Moment bounds for a ligand-bridged pair of ions of spin 1 and 3/2

The cluster has six orbitals and seven electrons, with model parameters in eV:
- ion A: orbitals d₁ and d₂ at ε = −2.8; U = 4, J = 0.6
- ligand L: orbital p at ε = 0; no interaction
- ion B: orbitals d₁, d₂ and d₃ at ε = −5.6; U = 4, J = 0.6
Each atom has Σ εᵢnᵢ + U Σ nᵢ↑nᵢ↓, plus Kanamori's (U − 5J/2)nᵢnⱼ − 2J Sᵢ·Sⱼ + J(c†ᵢ↑c†ᵢ↓cⱼ↓cⱼ↑ + h.c.) for each pair of its orbitals. The hopping −t Σσ (c†ᵢσ cⱼσ + h.c.) has t = 1.5 for A(d₁)–L(p) and B(d₁)–L(p).

E(S) is this finite model's lowest energy with total spin S, measured from −13.6 eV, the rounded minimum without hopping. Do high-degree operators on single atoms or bilinears between atoms give the better lower bound?

Bounds are rounded outwards (lower ones down, upper ones up). Gaps and percentages come from the printed numbers, and those marked ≤ are rounded up.

Writing n(s) for n electrons with spin s, the interacting atoms have these lowest energies at and near their fillings:
- A: 1(1/2) at −2.8; 2(0) at −2.2; 2(1) at −3.4; 3(1/2) at 0.6
- B: 2(0) at −7.8; 2(1) at −9; 3(1/2) at −8.4; 3(3/2) at −10.2; 4(0) at −5; 4(1) at −6.2

Without hopping, a lowest state has 2(1) on A, 2(0) on L and 3(3/2) on B, at −3.4 − 10.2. With it, numerical eigenvectors give E(1/2) ≤ −1.1630, E(3/2) ≤ −1.0925 and E(5/2) ≤ −0.9154. For certified lower bounds we minimize ⟨H⟩ over symmetric moments that make ⟨X†Y⟩ positive semidefinite for X and Y in one list for the whole cluster, in a state annihilated by Σnᵢ − 7, by the total Sᶻ − S and S⁺, and by operators that lead to an impossible sector. The list always has 1, c, c† and the bilinears within each atom.

One route adds the bilinears between atoms, which gives the D, Q and G conditions. The other makes each interacting atom's density matrix positive, and adds the spin-½ parts of its cubic operators c†cc and quintic ones c†c†ccc, with adjoints, in which just one orbital, a hopping one, appears an odd number of times. For example, with A's orbitals numbered in order, the commutator of c₁↑ with that atom's energy is −2.8c₁↑ + 4n₁↓c₁↑ + 2.2n₂↑c₁↑ + 2.8n₂↓c₁↑ − 0.6S⁻₂c₁↓ + 0.6c†₁↓c₂↓c₂↑. Spin dressing adds Sᶻc↑ + S⁻c↓, with an ion's spin and another atom's hopping electron.

constraints | moments for each S | seconds | E(1/2) ≥ | E(3/2) ≥ | E(5/2) ≥ | gap/|E(1/2)|
atomic density matrices | 129, 129, 129 | 0.7 | −1.831 | −1.565 | −0.9155 | 57%
those + cubic | 193, 193, 193 | 1.1 | −1.1913 | −1.1463 | −0.9155 | 2.4%
those + cubic + quintic | 441, 441, 441 | 2.8 | −1.1809 | −1.1375 | −0.9155 | 1.5%
DQG | 170, 170, 170 | 0.6 | −1.1890 | −1.0926 | −0.9155 | 2.2%
DQG + atomic density matrices | 213, 213, 213 | 1.5 | −1.1889 | −1.0926 | −0.9155 | 2.2%
both routes | 493, 493, 493 | 3.5 | −1.1774 | −1.0926 | −0.9155 | 1.2%
both + spin dressing | 648, 648, 648 | 5.9 | −1.1674 | −1.0926 | −0.9155 | 0.38%

For the doublet, which hopping takes down to −1.16 eV, DQG leaves 1.5 times the gap that the atomic route does. The trial states put the quartet 70.5 meV above the doublet, and the table proves at least 70.4 meV. These are some uncertified optimal moments for S = 1/2, each rounded on its own, where a hop is Σσ (c†c + h.c.).

mean of | first row | with cubic | DQG | last row | trial state, symmetrized
electrons in A(d₁) | 1.012 | 1.015 | 1.131 | 1.129 | 1.127
electrons in A(d₂) | 1.065 | 1.184 | 1.000 | 1.000 | 1.000
electrons in L(p) | 1.686 | 1.721 | 1.727 | 1.731 | 1.734
electrons in B(d₁) | 1.012 | 1.078 | 1.142 | 1.140 | 1.138
electrons in B(d₂) | 1.112 | 1.002 | 1.000 | 1.000 | 1.000
spin squared on A | 1.903 | 1.651 | 1.785 | 1.796 | 1.801
spin squared on B | 3.336 | 3.550 | 3.439 | 3.451 | 3.458
hop A(d₁)–L(p) | 1.029 | 0.841 | 0.809 | 0.795 | 0.789
hop L(p)–B(d₁) | 1.029 | 0.794 | 0.799 | 0.784 | 0.778
spin product of A and B | −2.135 | −2.135 | −2.155 | −2.170 | −2.177

Scaling every hopping changes the comparison as follows, leaving out S = 5/2 (within 1 meV throughout).

S | factor | E(S) ≤ | with cubic | gap | DQG | gap
1/2 | 0.25 | −0.07056 | −0.07080 | 0.34% | −0.07077 | 0.30%
1/2 | 0.5 | −0.2849 | −0.2876 | 0.95% | −0.2878 | 1.0%
1/2 | 2 | −4.3494 | −4.518 | 3.9% | −4.3967 | 1.1%
1/2 | 4 | −12.3744 | −12.636 | 2.1% | −12.4009 | 0.21%
3/2 | 0.25 | −0.070024 | −0.07052 | 0.71% | −0.070025 | ≤0.01%
3/2 | 0.5 | −0.27720 | −0.2834 | 2.2% | −0.27721 | ≤0.01%
3/2 | 2 | −4.25336 | −4.3530 | 2.3% | −4.25337 | ≤0.01%
3/2 | 4 | −12.33645 | −12.4046 | 0.55% | −12.33646 | ≤0.01%